Sums of squares for a spin-½ chain with XYY, YYX, XZ, ZX and ZZ terms

Each site n ∈ ℤ has a spin ½, with Pauli matrices Xₙ, Yₙ, Zₙ, and

H = Σₙ [XₙYₙ₊₁Yₙ₊₂ + YₙYₙ₊₁Xₙ₊₂ + 0.5 (XₙZₙ₊₁ + ZₙXₙ₊₁) + ZₙZₙ₊₁].

Bound the ground-state energy per site, e, by writing H as a constant plus squares.

Bounds are rounded outwards (lower ones down, upper ones up). Gaps come from the printed numbers.

Term by term, e ≥ −4. Anticommuting terms do better, with a term shared among its translates where that helps: (0.25X₁Z₂ + Z₁Z₂ + X₂Y₃Y₄ + 0.25X₂Z₃)² = 2.125 and (0.5Y₁Y₂X₃ + 0.5Y₂Y₃X₄ + 0.5Z₃X₄)² = 0.75, so e ≥ −√2.125 − √0.75 ≥ −2.324.

A square A†A has a nonnegative mean, and a Pauli string's lies in [−1, 1]. Write ≃ for equality once summed over translates.
A = 12 − iY₃ + 4X₁Z₂ + 7Z₁Z₂ + 4X₂Z₃ + 6X₂Y₃Y₄ + 2Y₂Y₃X₄ has A†A = 266 + 96X₁Z₂ + 168Z₁Z₂ − 8X₂X₃ + 96X₂Z₃ + 24Z₂Z₄ + 144X₂Y₃Y₄ + 48Y₂Y₃X₄ + 16Z₂X₃X₄ ≃ 266 − 8X₁X₂ + 192X₁Z₂ + 168Z₁Z₂ + 24Z₁Z₃ + 144X₁Y₂Y₃ + 48Y₁Y₂X₃ + 16Z₁X₂X₃.
B = 12 + Z₃Z₄ + 7X₁Y₂Y₃ + 6X₂Y₃Y₄ + 6X₃Y₄Y₅ has B†B = 266 + 24Z₃Z₄ + 168X₁Y₂Y₃ − 12X₂X₃X₄ + 144X₂Y₃Y₄ + 144X₃Y₄Y₅ + 12Y₃X₄Y₅ ≃ 266 + 24Z₁Z₂ − 12X₁X₂X₃ + 456X₁Y₂Y₃ + 12Y₁X₂Y₃.
C = 10 + 2iY₄ + 3Z₂X₃ + 5Z₃Z₄ + 2X₁Y₂Y₃ + 5Y₁Y₂X₃ + 3Y₃Y₄X₅ has C†C = 176 + 60Z₂X₃ + 20Z₃X₄ + 100Z₃Z₄ + 20Z₁Z₃ + 12X₁X₂Z₃ + 40X₁Y₂Y₃ + 100Y₁Y₂X₃ − 30X₃X₄X₅ + 60Y₃Y₄X₅ + 12X₁Y₂Y₄X₅ ≃ 176 + 80Z₁X₂ + 100Z₁Z₂ + 20Z₁Z₃ − 30X₁X₂X₃ + 12X₁X₂Z₃ + 40X₁Y₂Y₃ + 160Y₁Y₂X₃ + 12X₁Y₂Y₄X₅.
D = 1 − iY₄ + 3Z₂X₃ + 4Z₂Z₃ − 2X₃Z₄ − 4Z₃Z₄ − 3X₁Y₂Y₃ + 3Y₃Y₄X₅ has D†D = 65 + 6Z₂X₃ + 8Z₂Z₃ + 4X₃X₄ − 4X₃Z₄ + 8Z₃X₄ − 8Z₃Z₄ − 44Z₂Z₄ + 24X₁X₂X₃ − 18X₁X₂Z₃ − 6X₁Y₂Y₃ + 24X₃X₄X₅ + 6Y₃Y₄X₅ − 12Z₃X₄X₅ − 18X₁Y₂Y₄X₅ ≃ 65 + 4X₁X₂ − 4X₁Z₂ + 14Z₁X₂ − 44Z₁Z₃ + 48X₁X₂X₃ − 18X₁X₂Z₃ − 6X₁Y₂Y₃ + 6Y₁Y₂X₃ − 12Z₁X₂X₃ − 18X₁Y₂Y₄X₅.
The summand of H is then ≃ 0.00265 A†A + 0.00094 B†B + 0.00532 C†C + 0.0035 D†D − 2.11876 + 0.0072 X₁X₂ + 0.0052 X₁Z₂ + 0.0254 Z₁X₂ + 0.00024 Z₁Z₂ − 0.016 Z₁Z₃ + 0.00288 X₁X₂X₃ − 0.00084 X₁X₂Z₃ − 0.00204 X₁Y₂Y₃ − 0.01128 Y₁X₂Y₃ + 0.0006 Y₁Y₂X₃ − 0.0004 Z₁X₂X₃ − 0.00084 X₁Y₂Y₄X₅, so e ≥ −2.19168, after subtracting the sizes of the leftover strings.

Matrix-product states of bond dimension χ give e ≤ −1.709 (χ = 2), −1.774 (χ = 4), −1.798 (χ = 8) and −1.799 (χ = 16 to 32). From its unrounded means, the best has ⟨A†A⟩ = 32.5, ⟨B†B⟩ = 55, ⟨C†C⟩ = 25 and ⟨D†D⟩ = 19.4. With their weights these contribute 0.086 + 0.052 + 0.133 + 0.068 = 0.339 to its excess of about 0.393 over −2.19168, and the leftover strings the rest. The best product state found has −1.207, which puts the correlation energy at about 0.592. Gaps to −1.799 below are fractions of that.

A semidefinite program finds the best squares built from all strings, of limited length, in a window of sites, with leftover terms of H bounded by their size:

most factors | most sites spanned | window | strings | e ≥ | gap | time
1 | 1 | 4 | 13 | −3.415 | 273% | 0.02 s
1 | 1 | 12 | 37 | −3.415 | 273% | 0.03 s
2 | 2 | 4 | 40 | −2.218 | 71% | 0.03 s
2 | 2 | 10 | 112 | −2.087 | 49% | 0.3 s
2 | 3 | 6 | 100 | −1.994 | 33% | 0.2 s
3 | 3 | 4 | 112 | −1.998 | 34% | 0.2 s
3 | 3 | 6 | 208 | −1.986 | 32% | 2 s
2 | 3 | 10 | 184 | −1.943 | 24% | 2 s

So −1.943 ≤ e ≤ −1.799. The lower bound comes from the row (2, 3, 10), by a separate certificate that is not printed. The row (2, 3, 6) falls from −1.994 to −2.019 when the squares may not use YₙYₙ₊₂ anywhere, −2.010 without Yₙ, −2.005 without ZₙXₙ₊₁, −2.005 without XₙZₙ₊₁, −2.003 without YₙZₙ₊₁, −2.003 without ZₙYₙ₊₁, −1.999 without ZₙYₙ₊₂ and −1.999 without YₙZₙ₊₂. Other strings, which it uses no more than these, were not tested.

uncertified mean | best row's optimum | trial state
XₙYₙ₊₁Yₙ₊₂ | −0.520 | −0.451
YₙYₙ₊₁Xₙ₊₂ | −0.520 | −0.451
XₙZₙ₊₁ | −0.242 | −0.324
ZₙXₙ₊₁ | −0.242 | −0.324
ZₙZₙ₊₁ | −0.660 | −0.574
XₙXₙ₊₁ | 0.039 | 0.201
ZₙZₙ₊₂ | 0.482 | 0.416
XₙXₙ₊₁Xₙ₊₂ | −0.367 | −0.338
XₙXₙ₊₁Zₙ₊₂ | 0.151 | 0.209